Be³⁺ in an anisotropic trap, m = 2: a two-sided bound from Temple's inequality, and the terms that raise the lower bound

An electron moves at distance r from a charge 4 fixed at the origin, and at distance ρ from the z axis. A harmonic trap centred on the origin has frequency 2.5 along z and 0.8 across. E is the lowest level with angular momentum 2 about the z axis. In atomic units
  H = −∇²/2 + V, with V = −4/r + 8ρ²/25 + 25z²/8.
The task is to bound E from both sides, without a basis set. Proved bounds are rounded outwards at each step, starting from unrounded values. The window and the final percentages come from the printed energies, and a number after “at most” is rounded up.

The configurations are 0 ≤ ρ ≤ r, and V = −4/r + 25r²/8 − 561ρ²/200. The lowest state is unique and has no nodes beyond those that its symmetry forces, so it is χ times a function of r and ρ, where χ = (x + iy)². As ∇²χ = 0, ∇²(χf) = χΔf, where Δf = ∇²f + 2∇χ·∇f/χ. Then
  |∇r|² = 1, |∇ρ|² = 1, ∇r·∇ρ = ρ/r, Δr = 6/r, Δρ = 5/ρ.

Let E₁ be the next level among states of this form, or the start of their continuum if there is none. On these states (H − E)(H − E₁) ≥ 0, as no level lies between. For a trial state with mean ⟨H⟩ < E₁ and variance σ² = ⟨H²⟩ − ⟨H⟩², that gives
  ⟨H⟩ − σ²/(E₁ − ⟨H⟩) ≤ E ≤ ⟨H⟩ (Temple's inequality).
E₁ may be replaced by a proved lower bound that is still above ⟨H⟩, but not by a variational estimate, which is too high. So first bound E₁ from below.

Share the kinetic energy between K = −κ∇²/2 − 4/r and L = −η²∇²/2 + 8ρ²/25 + 25z²/8, with κ + η² = 1.
Take K first. This is hydrogen-like, with levels −8/(κn²), and among all states with this symmetry there is one with n = 3 below those with n = 4. So its two lowest levels are at least K₀ = −8/(9κ) and K₁ = −1/(2κ).
Now take L. This is an oscillator with frequencies 0.8η across the axis and 2.5η along it. So its two lowest levels are at least L₀ = 3.65η and L₁ = 5.25η.
By Weyl's inequality, E₁ is at least K₁ + L₀ and at least K₀ + L₁. Scan η from 0 to 0.95 in steps of 0.05. Some of the results, including the best, are:
  η | K₁ + L₀ | K₀ + L₁
  0 | −0.50 | −0.89
  0.3 | 0.54 | 0.59
  0.6 | 1.40 | 1.76
  0.9 | 0.65 | 0.04
  0.7 | 1.57 | 1.93
The best is η = 0.7, which proves E₁ ≥ 1.93.

Another way is to use 1/r ≤ 1/ρ, where ρ is the distance from the axis, and leave out the trap across it. The motions along and across the axis then separate. Across it, there is a two-dimensional hydrogen-like atom, with levels −8/n², and with this angular momentum the lowest two have n = 5/2 and 7/2, and are −32/25 and −32/49. Along it, there is an oscillator of frequency 2.5, whose two lowest levels of this symmetry are 1.25 and 6.25. Exciting one or the other gives at least 0.59 or 4.97, which proves E₁ ≥ 0.59.

The better of these is E₁ ≥ 1.93. Now take ψ = χP exp(−S). For any function g,
  H(χg exp(−S)) = χ(Wg + ∇S·∇g − Δg/2) exp(−S), with W = V + ΔS/2 − |∇S|²/2.
The variance is the mean square of Hψ/ψ − ⟨H⟩, the deviation of the local energy. Each round shows how much of it lies in a few regions, but chooses its term by scanning a fixed list of 21 terms for P and 3 for S, with S limited to three terms in all. A constant in a denominator is tried at two values, and the better is used. Terms are ranked by the lower bound that they give. The best term, one of the next four, the one with the lowest ⟨H⟩ and a few drawn at random are shortlisted and optimized more thoroughly, and the best of them is kept. A large variational calculation, which is no part of the proof, is done first to set the regions and the constants, to measure gains and to judge when to stop.
The tables below are only computed. Those of the shortlists use unrounded values, and leave out near-ties with the best. For each state that is kept, P is optimized again after S is rounded, and ⟨H⟩ and σ² are enclosed by quadrature with rigorous error bounds.

Start with S = 2.6r and P = 1. The local energy is
  W = 3.8/r − 3.38 + 3.125r² − 2.805ρ²,
so its mean and variance follow from those of its terms, which are shown rounded:
  term | mean | covariances with the terms so far
  1/r | 0.866667 | 0.15022
  r² | 2.07101 | −0.44872, 2.6041
  ρ² | 1.77515 | −0.38462, 2.2321, 2.1008
Then ⟨H⟩ ≈ 1.4059 and σ² ≤ 2.54. Temple's correction is at most 2.54/0.524 ≤ 4.85, which proves −3.45 ≤ E ≤ 1.406.

Round 1. Of four regions, which may overlap, those with the most variance are:
  region | probability | share of σ² | mean deviation there
  r < 0.8 | 13% | 27% | 1.7
  r > 2 | 11% | 39% | 0.9
  ρ < 0.8 | 19% | 30% | 1.4
With S = αr, some shortlisted terms for P have these values of ∇S·∇g − Δg/2:
  g = ρ²: 2αρ²/r − 6
  g = ρ⁴/(1 + r)²: −16ρ²/(1 + r)² + 4αρ⁴/(r(1 + r)²) + 14ρ⁴/(r(1 + r)³) − 2αρ⁴/(1 + r)³ − 3ρ⁴/(1 + r)⁴
  g = ρ⁶/r⁵: −30ρ⁴/r⁵ + 30ρ⁶/r⁷ + αρ⁶/r⁶
With all the parameters optimized again for each shortlisted term:
  term | its coefficient | ⟨H⟩ | σ² | lower bound
  r² − ρ² in S | 0.75 | 1.103 | 0.345 | 0.69
  ρ² in P | 3.7 | 1.114 | 0.743 | 0.20
  ρ⁴/(1 + r)² in P | 11 | 1.135 | 0.892 | 0.01
  ρ⁶/r⁵ in P | 0.71 | 1.161 | 1.36 | −0.61
Keep r² − ρ² in S. Rounded, S = 2.05r + 0.75(r² − ρ²) and P = 1.
Then ⟨H⟩ ≈ 1.1022 and σ² ≤ 0.345. Temple's correction is at most 0.345/0.827 ≤ 0.418, which proves 0.684 ≤ E ≤ 1.103.

Round 2. Of four regions, which may overlap, those with the most variance are:
  region | probability | share of σ² | mean deviation there
  r > 2 | 22% | 48% | 0.53
  ρ < 0.8 | 9% | 33% | 0.6
  ρ > 2 | 20% | 48% | 0.58
With S = αr + β(r² − ρ²), some shortlisted terms for P have these values of ∇S·∇g − Δg/2:
  g = ρ⁴/r³: −16ρ²/r³ + 15ρ⁴/r⁵ + αρ⁴/r⁴ − 6βρ⁴/r³ + 6βρ⁶/r⁵
  g = ρ⁴/r: −16ρ²/r + 6ρ⁴/r³ + 3αρ⁴/r² − 2βρ⁴/r + 2βρ⁶/r³
  g = r²ρ²: −6r² − 11ρ² + 4αrρ² + 4βr²ρ² − 4βρ⁴
  g = 1/(3 + r): 3/(r(3 + r)²) − α/(3 + r)² − 2βr/(3 + r)² + 2βρ²/(r(3 + r)²) − 1/(3 + r)³
  g = r³: −12r + 3αr² + 6βr³ − 6βrρ²
With all the parameters optimized again for each shortlisted term:
  term | its coefficient | ⟨H⟩ | σ² | lower bound
  ρ⁴/r³ in P | −0.22 | 1.07295 | 0.212 | 0.825
  ρ⁴/r in P | −0.012 | 1.06942 | 0.206 | 0.830
  r²ρ² in P | −0.0024 | 1.07805 | 0.240 | 0.796
  ρ² in S | 0.31 | 1.02589 | 0.00542 | 1.0199
  1/(3 + r) in P | −2.7 | 1.04499 | 0.0950 | 0.9377
  r³ in P | −0.012 | 1.06611 | 0.191 | 0.845
Keep ρ² in S. Rounded, S = 1.2r + r² − ρ² + 0.31ρ² and P = 1.
Then ⟨H⟩ ≈ 1.025911 and σ² ≤ 0.00547. Temple's correction is at most 0.00547/0.904 ≤ 0.00606, which proves 1.01985 ≤ E ≤ 1.02592.

Round 3. Of four regions, which may overlap, those with the most variance are:
  region | probability | share of σ² | mean deviation there
  r > 2 | 14% | 29% | −0.01
  ρ < 0.8 | 9% | 34% | −0.06
  ρ > 2 | 11% | 21% | −0.03
With S = αr + β(r² − ρ²) + γρ², some shortlisted terms for P have these values of ∇S·∇g − Δg/2:
  g = rρ⁴: −16rρ² − 7ρ⁴/r + 5αρ⁴ + 2βrρ⁴ − 2βρ⁶/r + 8γrρ⁴ + 2γρ⁶/r
  g = ρ⁶/r⁵: −30ρ⁴/r⁵ + 30ρ⁶/r⁷ + αρ⁶/r⁶ − 10βρ⁶/r⁵ + 10βρ⁸/r⁷ + 12γρ⁶/r⁵ − 10γρ⁸/r⁷
With all the parameters optimized again for each shortlisted term:
  term | its coefficient | ⟨H⟩ | σ² | lower bound
  ρ²/(r(3 + r)) in P | −0.45 | 1.025420 | 0.00142 | 1.02385
  ρ²/(1 + r²) in P | −0.24 | 1.025377 | 0.00130 | 1.02394
  rρ⁴ in P | no gain (meaning under about 1% of what is left to gain)
  ρ⁶/r⁵ in P | −0.026 | 1.025751 | 0.00421 | 1.02109
Keep ρ²/(1 + r²) in P. Rounded, S = 1.03r + 1.097(r² − ρ²) + 0.332ρ² and P = 1 − 0.24ρ²/(1 + r²).
Then ⟨H⟩ ≈ 1.025383 and σ² ≤ 0.00131. Temple's correction is at most 0.00131/0.904 ≤ 0.00145, which proves 1.02393 ≤ E ≤ 1.02539.

Round 4. Of four regions, which may overlap, those with the most variance are:
  region | probability | share of σ² | mean deviation there
  r < 0.8 | 6% | 57% | 0.02
  r > 2 | 14% | 19% | 0.013
  ρ < 0.8 | 9% | 64% | 0.016
With S = αr + β(r² − ρ²) + γρ², some shortlisted terms for P have these values of ∇S·∇g − Δg/2:
  g = 1/(1 + r): 3/(r(1 + r)²) − α/(1 + r)² − 2βr/(1 + r)² + 2βρ²/(r(1 + r)²) − 2γρ²/(r(1 + r)²) − 1/(1 + r)³
  g = ρ²/r: −6/r + 4ρ²/r³ + αρ²/r² − 2βρ²/r + 2βρ⁴/r³ + 4γρ²/r − 2γρ⁴/r³
  g = r²: −7 + 2αr + 4βr² − 4βρ² + 4γρ²
  g = ρ²: −6 + 2αρ²/r + 4γρ²
With all the parameters optimized again for each shortlisted term:
  term | its coefficient | ⟨H⟩ | σ² | lower bound
  1/(1 + r) in P | 1.2 | 1.025341 | 5.92×10⁻⁴ | 1.02469
  ρ⁴/(1 + r)² in P | 0.053 | 1.025368 | 0.00119 | 1.02405
  ρ²/r in P | −0.035 | 1.025389 | 0.00127 | 1.02398
  r² in P | 0.071 | 1.025376 | 9.41×10⁻⁴ | 1.02434
  ρ² in P | 0.049 | 1.025362 | 0.00109 | 1.02416
Keep 1/(1 + r) in P. Rounded, S = 0.7r + 1.165(r² − ρ²) + 0.382ρ² and P = 1 − 0.41ρ²/(1 + r²) + 1.14/(1 + r).
Then ⟨H⟩ ≈ 1.0253432 and σ² ≤ 5.98×10⁻⁴. Temple's correction is at most 5.98×10⁻⁴/0.904 ≤ 6.62×10⁻⁴, which proves 1.024681 ≤ E ≤ 1.025344.

Round 5. Of four regions, which may overlap, those with the most variance are:
  region | probability | share of σ² | mean deviation there
  r < 0.8 | 6% | 36% | 0.011
  r > 2 | 14% | 22% | 0.004
  ρ < 0.8 | 9% | 52% | −0.002
With S = αr + β(r² − ρ²) + γρ², some shortlisted terms for P have these values of ∇S·∇g − Δg/2:
  g = ρ⁶/r⁴: −30ρ⁴/r⁴ + 26ρ⁶/r⁶ + 2αρ⁶/r⁵ − 8βρ⁶/r⁴ + 8βρ⁸/r⁶ + 12γρ⁶/r⁴ − 8γρ⁸/r⁶
  g = ρ⁴: −16ρ² + 4αρ⁴/r + 8γρ⁴
  g = r² − ρ²: −1 + 2αr − 2αρ²/r + 4βr² − 4βρ²
With all the parameters optimized again for each shortlisted term:
  term | its coefficient | ⟨H⟩ | σ² | lower bound
  rρ⁴ in P | 0.00013 | 1.0253306 | 5.46×10⁻⁴ | 1.024728
  ρ⁶/r⁴ in P | 0.018 | 1.0253057 | 3.14×10⁻⁴ | 1.024958
  ρ⁴ in P | 0.00077 | 1.0253271 | 5.17×10⁻⁴ | 1.024755
  ρ⁴/(1 + r)² in P | 0.081 | 1.0253050 | 2.88×10⁻⁴ | 1.024987
  r² − ρ² in P | −0.12 | 1.0253080 | 2.19×10⁻⁴ | 1.025066
Keep r² − ρ² in P, although ρ⁴/(1 + r)² in P gives a lower ⟨H⟩. Rounded, S = 0.7r + 1.05(r² − ρ²) + 0.38ρ² and P = 1 − 0.38ρ²/(1 + r²) + 1.5/(1 + r) − 0.124(r² − ρ²).
Then ⟨H⟩ ≈ 1.0253088 and σ² ≤ 2.24×10⁻⁴. Temple's correction is at most 2.24×10⁻⁴/0.904 ≤ 2.48×10⁻⁴, which proves 1.025060 ≤ E ≤ 1.025309.

Round 6. Of four regions, which may overlap, those with the most variance are:
  region | probability | share of σ² | mean deviation there
  r < 0.8 | 6% | 30% | 0.011
  r > 2 | 14% | 32% | −0.001
  ρ < 0.8 | 9% | 37% | 0.004
With S = αr + β(r² − ρ²) + γρ², some shortlisted terms for P have these values of ∇S·∇g − Δg/2:
  g = ρ⁴/r³: −16ρ²/r³ + 15ρ⁴/r⁵ + αρ⁴/r⁴ − 6βρ⁴/r³ + 6βρ⁶/r⁵ + 8γρ⁴/r³ − 6γρ⁶/r⁵
  g = 1/(1 + r²): 7/(1 + r²)² − 2αr/(1 + r²)² − 4βr²/(1 + r²)² + 4βρ²/(1 + r²)² − 4γρ²/(1 + r²)² − 4r²/(1 + r²)³
With all the parameters optimized again for each shortlisted term:
  term | its coefficient | ⟨H⟩ | σ² | lower bound
  ρ²/r in P | −0.084 | 1.0252985 | 1.22×10⁻⁴ | 1.025163
  ρ⁴/r³ in P | 0.0067 | 1.0253069 | 2.14×10⁻⁴ | 1.025070
  ρ²/(5 + r²) in P | −0.10 | 1.0253014 | 1.98×10⁻⁴ | 1.025083
  1/(1 + r²) in P | −0.18 | 1.0252971 | 9.97×10⁻⁵ | 1.025187
  ρ⁴/(1 + r)² in P | 0.069 | 1.0252931 | 1.09×10⁻⁴ | 1.025173
Keep 1/(1 + r²) in P, although ρ⁴/(1 + r)² in P gives a lower ⟨H⟩. Rounded, S = 0.9r + 1.04(r² − ρ²) + 0.352ρ² and P = 1 − 0.31ρ²/(1 + r²) + 0.695/(1 + r) − 0.084(r² − ρ²) − 0.183/(1 + r²).
Then ⟨H⟩ ≈ 1.0252968 and σ² ≤ 1.02×10⁻⁴. Temple's correction is at most 1.02×10⁻⁴/0.904 ≤ 1.13×10⁻⁴, which proves 1.025183 ≤ E ≤ 1.025297.

Round 7. Of four regions, which may overlap, those with the most variance are:
  region | probability | share of σ² | mean deviation there
  r > 2 | 14% | 32% | −0.001
  ρ < 0.8 | 9% | 20% | 0.004
  ρ > 2 | 12% | 25% | −0.003
With all the parameters optimized again for each shortlisted term:
  term | its coefficient | ⟨H⟩ | σ² | lower bound
  ρ² in P | −0.015 | 1.02529543 | 8.99×10⁻⁵ | 1.0251961
  ρ⁴/(1 + r)² in P | 0.053 | 1.02528867 | 2.42×10⁻⁵ | 1.0252619
  ρ⁶/r⁵ in P | 0.0072 | 1.02529168 | 5.55×10⁻⁵ | 1.0252303
  ρ⁴/r³ in P | 0.014 | 1.02529249 | 6.32×10⁻⁵ | 1.0252227
Keep ρ⁴/(1 + r)² in P. Rounded, S = 0.74r + 1.09(r² − ρ²) + 0.406ρ² and P = 1 − 0.346ρ²/(1 + r²) + 1.4/(1 + r) − 0.066(r² − ρ²) − 0.196/(1 + r²) + 0.053ρ⁴/(1 + r)².
Then ⟨H⟩ ≈ 1.02528868 and σ² ≤ 2.44×10⁻⁵. Temple's correction is at most 2.44×10⁻⁵/0.904 ≤ 2.70×10⁻⁵, which proves 1.0252616 ≤ E ≤ 1.0252887.
Only seven rounds were planned, so stop here.

The window is 2.7×10⁻⁵ wide. The large variational calculation gives E ≈ 1.0252862 and E₁ ≤ 3.02 (computed). So 91% of the window lies below E, and a better bound on E₁ could cut Temple's correction by at most 55%.